He₃⁵⁺ as an equilateral triangle: a lower bound from the local energy, built term by term

An electron moves around these fixed nuclei, with positions (x, y, z) in bohr:
  1: charge 2 at (0.58, 0, 0)
  2: charge 2 at (−0.29, 0.5, 0)
  3: charge 2 at (−0.29, −0.5, 0)
E is the ground-state energy. In atomic units, without the constant repulsion between the nuclei, H = −∇²/2 + V, where V is the sum over the nuclei of −(charge)/(distance from the nucleus). Write Δ for ∇².
A variational calculation with many Gaussians gives E ≈ −6.8614 (computed). The task is to prove a lower bound without a basis set.

Terms that are alike share a coefficient, and are written as sums:
  Σ is over all the nuclei
  Σ_K is over the pairs (1, 2), (1, 3) and (2, 3), 1.0 apart
  Σ_T is over the triple (1, 2, 3)
Inside a sum, a, b and d are the electron's distances from the first, second and third nucleus. So |∇a| = 1 and Δa = 2/a, and c = ∇a·∇b is the cosine of the angle between the directions to the two nuclei. Also r² = x² + y² + z².

The local energy of φ = exp(−S) is
  W = Hφ/φ = V + ΔS/2 − |∇S|²/2.
For any state ψ, integration by parts gives ⟨ψ|H − W|ψ⟩ = ∫|∇ψ − ψ∇φ/φ|²/2 ≥ 0, so E ≥ inf W (Barta's inequality). Here S must be finite inside the region. It may have cusps, but no kink across a surface, which would add a delta function to W. W is concave in the coefficients of S, so optimizing them is a convex problem with one constraint for each configuration, and only a few constraints are active. Adding a multiple of f to S changes W at the rate Δf/2 − ∇S·∇f. It can raise the best bound by at most its coefficient times the sum of these rates, weighted by the active constraints' Lagrange multipliers. Limits are for ε → 0⁺. Where W diverges, the constraint is that its leading coefficient is not negative, and the rates are those of that coefficient. The rates use the printed coefficients. Multipliers and optimized values are only computed. The multipliers add up to 1, apart from those where W diverges, and negligible ones are left out. “Proved” means that W ≥ the bound was verified for all configurations by interval arithmetic on boxes, with 1/r as a coordinate far away, and with each pole bounded through its coefficient. Proved bounds are rounded down, and the gaps and their percentages come from the bounds and E as printed.

Start with S = α Σ(a), a product of orbitals on all the nuclei. W's poles at the nuclei must not be negative, so α ≥ 2. But far away all the ∇a are parallel, so |∇S|² tends to at least 36, and the best bound is only −18. S needs each cusp only near its own nucleus.

Each new term comes from a scan of simple ones, with additive constants sized from the variational calculation. Every candidate in turn is added, with all the coefficients roughly optimized, and one is picked by how close its bound comes to the computed E, with a penalty for a long formula. The other candidates shown are sampled afterwards, favouring those that gain, but leaving out any that beat it or nearly tie. Pairs of the candidates shown are tried too, though some may be skipped. A pair is kept only if it looks clearly better than those tried that include the term picked and have no tiny coefficient. The search also tries dropping a term that it added earlier, or changing any additive constant in it. These tries are reported only when they are adopted.

Round 1. About 80 candidates are tried for a term βf, including these:
  f = z²/√(0.1 + r²), Δf = −7z²/((0.1 + r²)√(0.1 + r²)) + 3r²z²/((0.1 + r²)²√(0.1 + r²)) + 2/√(0.1 + r²).
  f = Σ_K(ln(1 + ab)), Δf = Σ_K(2a/(b(1 + ab)) + 2b/(a(1 + ab)) + 2c/(1 + ab) − a²/(1 + ab)² − b²/(1 + ab)² − 2abc/(1 + ab)²).
  f = ln(Σ(1/(3 + a)⁴)), for which, with m for the sum, ∇m = Σ((−4/(3 + a)⁵)∇a), Δm = Σ(20/(3 + a)⁶ − 8/(a(3 + a)⁵)) and Δf = Δm/m − |∇m|²/m².
  f = ln(Σ(exp(−1.5a))), for which, with m for the sum, ∇m = Σ((−1.5 exp(−1.5a))∇a), Δm = Σ((2.25 − 3/a) exp(−1.5a)) and Δf = Δm/m − |∇m|²/m².
  f = 1/Σ(1/(3 + a)), for which, with m for the sum, ∇m = Σ((−1/(3 + a)²)∇a), Δm = Σ(2/(3 + a)³ − 2/(a(3 + a)²)) and Δf = 2|∇m|²/m³ − Δm/m².
With all the coefficients optimized again:
  f | best β | bound
  z²/√(0.1 + r²) | no gain (meaning under about 1% of what is left to gain)
  Σ_K(ln(1 + ab)) | 1.2 | −7.79
  ln(Σ(1/(3 + a)⁴)) | −2.9 | −7.31
  ln(Σ(exp(−1.5a))) | −1.9 | −7.06
  1/Σ(1/(3 + a)) | 24 | −7.18
Keep ln(Σ(exp(−1.5a))), so that S = α Σ(a) + β ln(Σ(exp(−1.5a))).
With β = −1.87 and α = 0.13, E ≥ −7.062 is proved, which leaves a gap of 0.20 to the computed E.
At the optimum, the active constraints are:
  (1) (0, 0, 0.43), 0.72 from nuclei 1, 2 and 3: multiplier 0.72
  (2) (−0.39, 0.68, 0), 0.21 from nucleus 2: multiplier 0.28

Round 2. About 70 candidates are tried for a term γf, including these:
  f = Σ_K(ab/(a + b)), Δf = Σ_K(2a/(b(a + b)) + 2b/(a(a + b)) + 2c/(a + b) − 2a(2 + c)/(a + b)² − 2b(2 + c)/(a + b)² + 4ab(1 + c)/(a + b)³).
  f = ln(Σ(1/(2 + a²))), for which, with m for the sum, ∇m = Σ((−2a/(2 + a²)²)∇a), Δm = Σ(8a²/(2 + a²)³ − 6/(2 + a²)²) and Δf = Δm/m − |∇m|²/m².
  f = √(1 + r²), Δf = 3/√(1 + r²) − r²/((1 + r²)√(1 + r²)).
  f = Σ_K(1/(a + b)), Δf = Σ_K(−2/(a(a + b)²) − 2/(b(a + b)²) + 4(1 + c)/(a + b)³).
  f = ln(Σ(1/(3 + a)⁴)).
With all the coefficients optimized again:
  f | rates at (1), (2) | weighted sum | best γ | bound
  Σ_K(ab/(a + b)) | −0.63, 0.68 | −0.26 | −0.071 | −7.050
  ln(Σ(1/(2 + a²))) | −0.27, 0.38 | −0.088 | −0.45 | −7.032
  √(1 + r²) | 0.55, −0.87 | 0.15 | 0.93 | −6.921
  Σ_K(1/(a + b)) | 1.3, 4.0 | 2.1 | 0.042 | −6.987
  ln(Σ(1/(3 + a)⁴)) | 0.25, −0.33 | 0.088 | 0.49 | −7.032
Keep √(1 + r²), so that S = α Σ(a) + β ln(Σ(exp(−1.5a))) + γ√(1 + r²).
With γ = 0.9, β = −2.135 and α = −0.2, E ≥ −6.924 is proved, which leaves a gap of 0.063.
At the optimum, the active constraints are:
  (1) (0, 0, 0), 0.58 from nuclei 1, 2 and 3: multiplier 0.42
  (2) (−0.41, 0.69, 0), 0.22 from nucleus 2: multiplier 0.32
  (3) (0, 0, 1.1), 1.2 from nuclei 1, 2 and 3: multiplier 0.26

Round 3. About 60 candidates are tried for a term δf, including these:
  f = ln(Σ(1/(0.3 + a)²)), for which, with m for the sum, ∇m = Σ((−2/(0.3 + a)³)∇a), Δm = Σ(6/(0.3 + a)⁴ − 4/(a(0.3 + a)³)) and Δf = Δm/m − |∇m|²/m².
  f = Σ(ln(0.2 + a)), Δf = Σ(2/(a(0.2 + a)) − 1/(0.2 + a)²).
  f = ln(0.3 + r²), Δf = 6/(0.3 + r²) − 4r²/(0.3 + r²)².
  f = ln(Σ(1/(1 + a)²)), for which, with m for the sum, ∇m = Σ((−2/(1 + a)³)∇a), Δm = Σ(6/(1 + a)⁴ − 4/(a(1 + a)³)) and Δf = Δm/m − |∇m|²/m².
  f = Σ_K(ln(1 + (a − b)²)), Δf = Σ_K(4(a − b)/(a(1 + (a − b)²)) − 4(a − b)/(b(1 + (a − b)²)) + 4(1 − c)/(1 + (a − b)²) + 8(a − b)²(c − 1)/(1 + (a − b)²)²).
With all the coefficients optimized again:
  f | rates at (1), (2), (3) | weighted sum | best δ | bound
  ln(Σ(1/(0.3 + a)²)) | −0.048, −0.015, 3.0 | 0.76 | 0.0040 | −6.920
  Σ(ln(0.2 + a)) | 4.2, −3.0, −4.5 | −0.37 | −0.0051 | −6.920
  ln(0.3 + r²) | 10, −3.6, −3.4 | 2.2 | 0.018 | −6.898
  ln(Σ(1/(1 + a)²)) | −0.99, −0.065, 1.9 | 0.057 | no gain
  Σ_K(ln(1 + (a − b)²)) | 9.0, −6.0, 2.0 | 2.4 | 0.019 | −6.882
Keep Σ_K(ln(1 + (a − b)²)), so that S = α Σ(a) + β ln(Σ(exp(−1.5a))) + γ√(1 + r²) + δ Σ_K(ln(1 + (a − b)²)).
With δ = 0.02, γ = 0.97, β = −2.244 and α = −0.277, E ≥ −6.883 is proved, which leaves a gap of 0.022.
At the optimum, the active constraints are:
  (1) (−0.61, 0.47, 0), 0.32 from nucleus 2: multiplier 0.54
  (2) (−0.1, 0.2, 0), 0.36 from nucleus 2: multiplier 0.32
  (3) (−0.3, 0.5, 1), 1.0 from nucleus 2: multiplier 0.14

Round 4. About 60 candidates are tried for a term ηf, including these:
  f = Σ_K(ln(0.3 + (a − b)²)), Δf = Σ_K(4(a − b)/(a(0.3 + (a − b)²)) − 4(a − b)/(b(0.3 + (a − b)²)) + 4(1 − c)/(0.3 + (a − b)²) + 8(a − b)²(c − 1)/(0.3 + (a − b)²)²).
  f = Σ_K(1/(0.3 + ab)), Δf = Σ_K(−2a/(b(0.3 + ab)²) − 2b/(a(0.3 + ab)²) − 2c/(0.3 + ab)² + 2a²/(0.3 + ab)³ + 2b²/(0.3 + ab)³ + 4abc/(0.3 + ab)³).
  f = ln(Σ(a)), for which, with m for the sum, ∇m = Σ((1)∇a), Δm = Σ(2/a) and Δf = Δm/m − |∇m|²/m².
  f = Σ_T(abd/(a + b + d)³).
  f = Σ_K(1/(a + b)).
  f = Σ_K((a − b)²), Δf = Σ_K(12 − 4a/b − 4b/a − 4c).
  f = Σ_K(1/(1 + ab)), Δf = Σ_K(−2a/(b(1 + ab)²) − 2b/(a(1 + ab)²) − 2c/(1 + ab)² + 2a²/(1 + ab)³ + 2b²/(1 + ab)³ + 4abc/(1 + ab)³).
With all the coefficients optimized again:
  f | rates at (1), (2), (3) | weighted sum | best η | bound
  Σ_K(ln(0.3 + (a − b)²)) | −7.2, 8.7, 1.8 | −0.85 | −0.00081 | −6.8812
  Σ_K(1/(0.3 + ab)) | 11, −9.4, 6.0 | 3.8 | 0.00098 | −6.8791
  ln(Σ(a)) | −1.2, 3.1, −1.7 | 0.11 | 0.039 | −6.8795
  Σ_T(abd/(a + b + d)³) | −0.023, −0.077, −0.012 | −0.039 | −0.17 | −6.8764
  Σ_K(1/(a + b)) | 3.24, −7.08, 2.42 | −0.18 | −0.0041 | −6.8813
  Σ_K((a − b)²) | −4.54, 7.06, 1.42 | 0.0064 | no gain
  Σ_K(1/(1 + ab)) | 1.4, −2.6, 2.8 | 0.32 | 0.017 | −6.8785
Keep Σ_T(abd/(a + b + d)³), so that S = α Σ(a) + β ln(Σ(exp(−1.5a))) + γ√(1 + r²) + δ Σ_K(ln(1 + (a − b)²)) + η Σ_T(abd/(a + b + d)³).
With η = −0.17, δ = 0.016, γ = 0.9, β = −2.217 and α = −0.2474, E ≥ −6.8768 is proved, which leaves a gap of 0.015.
At the optimum, the active constraints are:
  (1) (−0.27, 0.43, 0.72), 0.72 from nucleus 2: multiplier 0.45
  (2) (−0.53, 0.46, 0), 0.24 from nucleus 2: multiplier 0.18
  (3) (−0.27, 0.42, 0.2), 0.22 from nucleus 2: multiplier 0.17
  (4) (−0.16, 0.26, 0), 0.27 from nucleus 2: multiplier 0.12
  (5) (0, 0, 0), 0.58 from nuclei 1, 2 and 3: multiplier 0.08

Round 5. About 40 candidates are tried for a term ζf, including these:
  f = Σ(1/(0.3 + a²)), Δf = Σ(8a²/(0.3 + a²)³ − 6/(0.3 + a²)²).
  f = ln(Σ(exp(−4a))), for which, with m for the sum, ∇m = Σ((−4 exp(−4a))∇a), Δm = Σ((16 − 8/a) exp(−4a)) and Δf = Δm/m − |∇m|²/m².
  f = z²/√(1 + r²), Δf = −7z²/((1 + r²)√(1 + r²)) + 3r²z²/((1 + r²)²√(1 + r²)) + 2/√(1 + r²).
  f = 1/(0.3 + r²), Δf = 8r²/(0.3 + r²)³ − 6/(0.3 + r²)².
  f = z²/(0.3 + r²)², Δf = 2/(0.3 + r²)² − 28z²/(0.3 + r²)³ + 24r²z²/(0.3 + r²)⁴.
  f = Σ_K(ln(0.1 + ab)), Δf = Σ_K(2a/(b(0.1 + ab)) + 2b/(a(0.1 + ab)) + 2c/(0.1 + ab) − a²/(0.1 + ab)² − b²/(0.1 + ab)² − 2abc/(0.1 + ab)²).
  f = (x³ − 3xy²)/(0.3 + r²)³, Δf = −54x³/(0.3 + r²)⁴ + 162xy²/(0.3 + r²)⁴ + 48r²x³/(0.3 + r²)⁵ − 144r²xy²/(0.3 + r²)⁵.
With all the coefficients optimized again:
  f | rates at (1), (2), (3), (4), (5) | weighted sum | best ζ | bound
  Σ(1/(0.3 + a²)) | 8.5, −5.3, −13, −16, −6.6 | −1.8 | −0.00035 | −6.8762
  ln(Σ(exp(−4a))) | 6.1, −5.3, −9.4, −7.1, 1.1 | −0.57 | −0.0095 | −6.8729
  z²/√(1 + r²) | −2.2, 0.82, 0.13, 0.96, 1 | −0.63 | −0.0026 | −6.8758
  1/(0.3 + r²) | 4.0, 4.4, 0.63, −14, −33 | −1.6 | −0.00065 | −6.8759
  z²/(0.3 + r²)² | −0.62, 1.6, −0.43, 6.5, 11 | 1.6 | 0.00045 | −6.8760
  Σ_K(ln(0.1 + ab)) | −9.7, −2.2, 8.2, 13, 7.7 | −1.2 | no gain
  (x³ − 3xy²)/(0.3 + r²)³ | −0.18, −1.7, −13, −25, 0 | −5.6 | −0.00061 | −6.8747
Keep ln(Σ(exp(−4a))), so that S = α Σ(a) + β ln(Σ(exp(−1.5a))) + γ√(1 + r²) + δ Σ_K(ln(1 + (a − b)²)) + η Σ_T(abd/(a + b + d)³) + ζ ln(Σ(exp(−4a))).
With ζ = −0.009, η = −0.2, δ = 0.023, γ = 0.89, β = −2.204 and α = −0.251, E ≥ −6.8736 is proved, which leaves a gap of 0.012.

In all, S = −0.251 Σ(a) − 2.204 ln(Σ(exp(−1.5a))) + 0.89√(1 + r²) + 0.023 Σ_K(ln(1 + (a − b)²)) − 0.2 Σ_T(abd/(a + b + d)³) − 0.009 ln(Σ(exp(−4a)))
gives E ≥ −6.8736. The gap is 0.18% of the binding energy, −E.